Where Temple's bound loses for ¹Σ⁺, ³Σ⁺ and ³Π in LiHe₂⁵⁺ (line, R = 1 bohr)

Two electrons move in the continuum around fixed nuclei: Li, He(1) and He(2) lie on a line in that order, with spacing R, where R = 1. In atomic units Ĥ = h₁ + h₂ + 1/r₁₂, with h = −∇²/2 − 3/r_Li − 2/r_He(1) − 2/r_He(2). Energies omit the nuclear repulsion, 4/1 + 6/1 + 6/2 = 13. The point group is C∞v, of whose rotations about the z axis only multiples of 45° are used to sort the states. In each of the sectors ¹Σ⁺ (totally symmetric), ³Σ⁺ and ³Π (transforming like x), the levels are E₀ ≤ E₁ ≤ …, with each multiplet counted once. How is a trial function's residual spread over kinetic energy, and what does weighting it gain?

Bounds are rounded outwards (lower ones and ρ down, upper ones up), and gaps and percentages come from the printed numbers. Gaps, w and w·m are rounded up, and shares of ‖r‖² down.

Certified lower bounds on the levels of h include −7.825 (1σ), −6.193 (2σ), −4.366 (3σ), −3.749 (1π), −3.003 (4σ) and −2.663 (2π). Their sums bound the levels of Ĥ, as the repulsion is positive. Bazley's projection, 1/r₁₂ ≥ (Q r₁₂ Q)⁻¹ with Q spanned by the pairs of 43 orbitals, restores part of it:

sector | some low configurations without repulsion | Bazley's E₀ ≥ | Bazley's E₁ ≥
¹Σ⁺ | (1σ)² −15.650, 1σ 2σ −14.018, (2σ)² −12.386 | −14.291 | −12.831
³Σ⁺ | 1σ 2σ −14.018, 1σ 3σ −12.191, 1σ 4σ −10.828 | −13.263 | −11.470
³Π | 1σ 1π −11.574, 1σ 2π −10.488, 2σ 1π −9.942 | −10.818 | −9.882

For a normalized ψ of K symmetrized correlated Gaussians, λ = ⟨Ĥ⟩ is an upper bound and r = (Ĥ − λ)ψ is the residual. If λ < ρ ≤ E₁, then (Ĥ − E₀)(Ĥ − ρ) ≥ 0, which gives Temple's E₀ ≥ λ − ‖r‖²/(ρ − λ). Even with half its kinetic energy, h is certified to stay above −13.4. So with T the electrons' kinetic energy and any s > 0, Ĥ + c ≥ (T + s)/2 for c = 26.8 + s/2. Dividing the product by Ĥ + c discounts the residual's short wavelengths, and gives the weighted bound E₀ ≥ λ − μ(ρ + c)/(ρ − λ) for a certified μ ≥ 2⟨r|(T + s)⁻¹|r⟩. Both norms are rounded up far enough to cover the rounding of λ.

Both norms come from m(t) = ⟨r|exp(−tT)|r⟩, in which kinetic energies above about 1/t are damped: ‖r‖² = m(0), and μ must be at least 2∫exp(−st)m(t)dt over t > 0. That integrand is convex, so trapezoids overestimate it, and any μ ≥ Σ w·m will do. The weight w is exp(−st) times the lengths of the intervals beside t, with 2/s for the unbounded one. Each sector's first table has m for several bases, and that sum for the largest, all rounded up. Its second compares some smaller bases' gaps with their error, estimated by the height δ of their λ above the best one.

¹Σ⁺ has ρ = −12.831, s = 5 and c = 29.3:

t | m, K = 16 | m, K = 64 | m, K = 256 | w | w·m
0 | 12.9 | 3.18 | 0.436 | 1.00×10⁻⁶ | 4.36×10⁻⁷
1×10⁻⁶ | not computed | not computed | 0.0529 | 5.00×10⁻⁶ | 2.65×10⁻⁷
5×10⁻⁶ | not computed | not computed | 0.0177 | 1.90×10⁻⁵ | 3.37×10⁻⁷
2×10⁻⁵ | not computed | 0.850 | 0.00678 | 9.50×10⁻⁵ | 6.45×10⁻⁷
0.0001 | not computed | 0.304 | 0.00225 | 0.000480 | 1.08×10⁻⁶
0.0005 | 2.93 | 0.0873 | 0.000723 | 0.00190 | 1.38×10⁻⁶
0.002 | 1.21 | 0.0302 | 0.000250 | 0.00941 | 2.36×10⁻⁶
0.01 | 0.355 | 0.00741 | 5.61×10⁻⁵ | 0.0457 | 2.57×10⁻⁶
0.05 | 0.0619 | 0.00110 | 6.06×10⁻⁶ | 0.148 | 8.97×10⁻⁷
0.2 | 0.00744 | 0.000130 | 5.41×10⁻⁷ | 0.203 | 1.10×10⁻⁷

The sum is at most 1.01×10⁻⁵. With μ = 1.02×10⁻⁵ and λ = −14.211007 the gap is 1.02×10⁻⁵·16.469/1.380007 ≤ 0.000122, against Temple's 0.436/1.380007 ≤ 0.316. So E₀ ∈ [−14.211129, −14.211007].

K | λ | δ | ‖r‖² | μ | Temple gap/δ | weighted gap/δ
1 | −13.036 | 1.18 | 33.1 | 1.55 | 137 | 106
2 | −13.637 | 0.574 | 33.5 | 0.803 | 72 | 29
4 | −13.955 | 0.256 | 27.8 | 0.407 | 97 | 23
8 | −14.129 | 0.0820 | 20.3 | 0.157 | 191 | 24
16 | −14.187 | 0.0240 | 12.9 | 0.0505 | 396 | 26

³Σ⁺ has ρ = −11.47, s = 5 and c = 29.3:

t | m, K = 16 | m, K = 64 | m, K = 256 | w | w·m
0 | 14.2 | 2.89 | 0.412 | 1.00×10⁻⁶ | 4.12×10⁻⁷
1×10⁻⁶ | not computed | not computed | 0.0533 | 5.00×10⁻⁶ | 2.67×10⁻⁷
5×10⁻⁶ | not computed | not computed | 0.0151 | 1.90×10⁻⁵ | 2.87×10⁻⁷
2×10⁻⁵ | not computed | 0.647 | 0.00513 | 9.50×10⁻⁵ | 4.88×10⁻⁷
0.0001 | not computed | 0.197 | 0.00162 | 0.000480 | 7.78×10⁻⁷
0.0005 | 3.53 | 0.0632 | 0.000542 | 0.00190 | 1.03×10⁻⁶
0.002 | 1.16 | 0.0241 | 0.000199 | 0.00941 | 1.88×10⁻⁶
0.01 | 0.294 | 0.00677 | 5.26×10⁻⁵ | 0.0457 | 2.41×10⁻⁶
0.05 | 0.0522 | 0.000911 | 7.88×10⁻⁶ | 0.148 | 1.17×10⁻⁶
0.2 | 0.00609 | 0.000108 | 7.97×10⁻⁷ | 0.203 | 1.62×10⁻⁷

The sum is at most 8.89×10⁻⁶. With μ = 8.89×10⁻⁶ and λ = −13.2449327 the gap is 8.89×10⁻⁶·17.83/1.7749327 ≤ 0.0000894, against Temple's 0.412/1.7749327 ≤ 0.233. So E₀ ∈ [−13.2450221, −13.2449327].

K | λ | δ | ‖r‖² | μ | Temple gap/δ | weighted gap/δ
2 | −12.658 | 0.587 | 30.9 | 0.747 | 44 | 19
4 | −12.984 | 0.261 | 30.6 | 0.473 | 77 | 21
8 | −13.151 | 0.0939 | 21.6 | 0.175 | 137 | 20
16 | −13.223 | 0.0219 | 14.2 | 0.0474 | 370 | 22
32 | −13.2408 | 0.00413 | 6.04 | 0.00917 | 826 | 22

³Π has ρ = −9.882, s = 5 and c = 29.3 (its Gaussians also reach ³Φ, which Bazley's bound puts above −8.915):

t | m, K = 16 | m, K = 64 | m, K = 256 | w | w·m
0 | 6.67 | 1.85 | 0.310 | 5.00×10⁻⁶ | 1.55×10⁻⁶
5×10⁻⁶ | not computed | not computed | 0.0301 | 2.00×10⁻⁵ | 6.02×10⁻⁷
2×10⁻⁵ | not computed | 0.451 | 0.0129 | 9.50×10⁻⁵ | 1.23×10⁻⁶
0.0001 | not computed | 0.177 | 0.00477 | 0.000480 | 2.29×10⁻⁶
0.0005 | 1.09 | 0.0617 | 0.00179 | 0.00190 | 3.41×10⁻⁶
0.002 | 0.465 | 0.0235 | 0.000773 | 0.00941 | 7.28×10⁻⁶
0.01 | 0.179 | 0.00650 | 0.000242 | 0.0457 | 1.11×10⁻⁵
0.05 | 0.0435 | 0.00115 | 4.47×10⁻⁵ | 0.148 | 6.62×10⁻⁶
0.2 | 0.00583 | 0.000142 | 5.50×10⁻⁶ | 0.203 | 1.12×10⁻⁶

The sum is at most 3.53×10⁻⁵. With μ = 3.53×10⁻⁵ and λ = −10.802578 the gap is 3.53×10⁻⁵·19.418/0.920578 ≤ 0.000745, against Temple's 0.310/0.920578 ≤ 0.337. So E₀ ∈ [−10.803323, −10.802578].

K | λ | δ | ‖r‖² | μ | Temple gap/δ | weighted gap/δ
1 | −9.908 | 0.895 | 17.8 | 1.03 | 765 | 859
2 | −10.430 | 0.373 | 21.3 | 0.464 | 104 | 44
4 | −10.629 | 0.174 | 17.3 | 0.249 | 133 | 37
8 | −10.748 | 0.0546 | 10.6 | 0.0786 | 224 | 32
16 | −10.789 | 0.0136 | 6.67 | 0.0257 | 541 | 40

At most 2.72 m(t) of ‖r‖² can lie at kinetic energies T < 1/t, so the rest lies higher. That share is shown for the largest basis, using a lower bound on its ‖r‖². The table also gives the factors by which the error and the two norms fall as K grows, and the enclosure's width relative to the ionization energy (the ion's ground energy, from a separate trial function, less this level's upper bound: −7.819 + 14.211 = 6.392 for ¹Σ⁺, −7.819 + 13.244 = 5.425 for ³Σ⁺, −7.819 + 10.802 = 2.983 for ³Π).

sector | share of ‖r‖² | K | δ falls by | μ by | ‖r‖² by | width | seconds for the largest basis
¹Σ⁺ | 1 − 2.72·0.0177/0.435 ≥ 88% at T > 200000 | 4 → 16 | 11 | 8.1 | 2.2 | 0.0019% | 28
³Σ⁺ | 1 − 2.72·0.0151/0.410 ≥ 89% at T > 200000 | 8 → 32 | 23 | 19 | 3.6 | 0.0016% | 28
³Π | 1 − 2.72·0.0301/0.308 ≥ 73% at T > 200000 | 4 → 16 | 13 | 9.7 | 2.6 | 0.025% | 45